Slowest relaxation of a stirred mixture of 4 species

N particles react by
2A ⇌ A + C, k = 1 forward, 1 back
A + D ⇌ 2B, k = 4 forward, 6 back
A + D ⇌ C + D, k = 3 forward, 3 back
B + D ⇌ 2C, k = 4 forward, 6 back
at rates k·nn′/N, or k·n(n − 1)/N for like reactants. Bound the master equation's least nonzero decay rate Δ, over all compositions, as N → ∞.

All bounds are rounded outwards (lower ones down, upper ones up). The percentage width comes from the printed bounds.

Write dp/dt = −Hp/N. Detailed balance holds at A:B:C:D = 2:2:2:3, so H is similar to a sum of positive terms hᵢⱼ, one for each pair of particles. Two particles: H = [[2,−1], [−2,1]] on AA,AC; H = [[7,−12,−3], [−4,12,0], [−3,0,3]] on AD,BB,CD; H = [[4,−12], [−4,12]] on BD,CC; and H = 0 on any other pair. So a pair term has norm at most 17.083.

Upper bounds. The fractions obey a′ = −a² + ac − 7ad + 6b² + 3cd, b′ = 8ad − 12b² − 4bd + 6c², c′ = a² − ac + 3ad + 8bd − 12c² − 3cd, d′ = −4ad + 6b² − 4bd + 6c². Near an equilibrium, linear observables are eigenfunctions up to an error of order 1/√N, so each nonzero eigenvalue x of the linearized dynamics is at least Δ. Among the species present, its matrix is minus the Jacobian. For absent species it is instead minus the rate matrix of one such particle in that background, which counts as lost when a reaction leaves two of them. For example, by composition A:B:C:D,
0:0:0:1 has [[7,0,−3,0], [0,4,0,0], [−3,0,3,0], [0,0,0,0]], x(x − 4)(x² − 10x + 12) = 0, so Δ ≤ 5 − √13 ≤ 1.395.
2:2:2:3 has [[23,−24,−11,8], [−24,60,−24,−8], [−11,−24,59,−16], [12,−12,−24,16]]/9, x(81x³ − 1422x² + 6700x − 4752) = 0, so Δ ≤ 0.8578.

Lower bounds. H² sums products of pair terms that coincide (≥ 0), share one particle (T) or are disjoint (R ≥ 0). If T + tR ≥ κH for n particles and some fixed t, averaging over the n-subsets of N particles gives T + tR(n − 3)/(N − 3) ≥ κH(N − 2)/(n − 2). For large N the left side is at most H², so Δ ≥ κ/(n − 2). For n = 3, κ is the least generalized eigenvalue away from the zero mode. On the classes of connected states on which H acts:
AAA,AAC,ABD,ACC,BBB,BCD,CCC: H = [[6,−2,0,0,0,0,0], [−6,4,0,−2,0,0,0], [0,0,11,−12,−36,−3,0], [0,−2,−4,14,0,0,0], [0,0,−4,0,36,0,0], [0,0,−3,0,0,7,−36], [0,0,0,0,0,−4,36]], T = [[30,−14,0,4,0,0,0], [−42,20,8,−30,0,0,0], [0,24,152,−108,−1008,−24,108], [12,−30,−36,50,144,12,0], [0,0,−112,48,864,0,0], [0,0,−24,36,0,120,−972], [0,0,12,0,0,−108,864]], κ⁶ − 54κ⁵ + 801κ⁴ − 744κ³ − 32968κ² + 102336κ + 27840 = 0, κ = −6.150
AAB,ABC: H = [[2,−1], [−2,1]], T = [[0,0], [0,0]], κ = 0
AAD,ABB,ACD,BBC,BDD,CCD: H = [[16,−12,−4,0,0,0], [−8,12,0,0,0,0], [−8,0,11,−12,0,−6], [0,0,−4,12,0,0], [0,0,0,0,8,−12], [0,0,−3,0,−8,18]], T = [[166,−108,−75,48,0,24], [−72,48,20,0,0,0], [−150,60,92,−48,48,−114], [32,0,−16,0,0,0], [0,0,36,0,32,−120], [24,0,−57,0,−80,210]], 4κ⁵ − 71κ⁴ − 43κ³ + 3612κ² + 800κ − 15360 = 0, κ = −5.896
ADD,BBD,BCC,CDD: H = [[14,−12,0,−6], [−8,20,−12,0], [0,−8,12,0], [−6,0,0,6]], T = [[116,−180,144,−60], [−120,272,−192,24], [64,−128,48,0], [−60,36,0,36]], κ³ − 14κ² − 44κ + 528 = 0, κ = −6.298
That proves nothing.

Lower bounds on Δ as n grows. Knabe's version uses only the n-particle gap ε and the pair term's norm, and the other columns are κ/(n − 2):
n | largest matrix | gap ε of H ≥ | Knabe (ε − 17.083)/(n − 2) | t = 0 | t = 1 | t = 100 | seconds
3 | 7 | 1.366 | none | fails (≈ −6.3) | fails (≈ −6.3) | fails (≈ −6.3) | 0.01
4 | 13 | 1.252 | none | fails (≈ −5.1) | fails (≈ −4.3) | fails (≈ −2.0) | 0.01
5 | 20 | 2.704 | none | fails (≈ −3.5) | fails (≈ −2.6) | fails (≈ −0.12) | 0.01
7 | 42 | 4.479 | none | fails (≈ −2.0) | fails (≈ −1.0) | 0.674 | 0.02
10 | 98 | 7.197 | none | fails (≈ −1.0) | fails (≈ −0.13) | 0.831 | 0.06
15 | 275 | 11.57 | none | fails (≈ −0.35) | 0.349 | 0.846 | 0.8

So 0.846 ≤ Δ ≤ 0.8578, a width of 1.4% of the upper bound. A worst state (uncertified) at n = 15, t = 100 has mean composition 24:21:21:34%, against 22:22:22:33% (100% in all before rounding) for the best equilibrium above.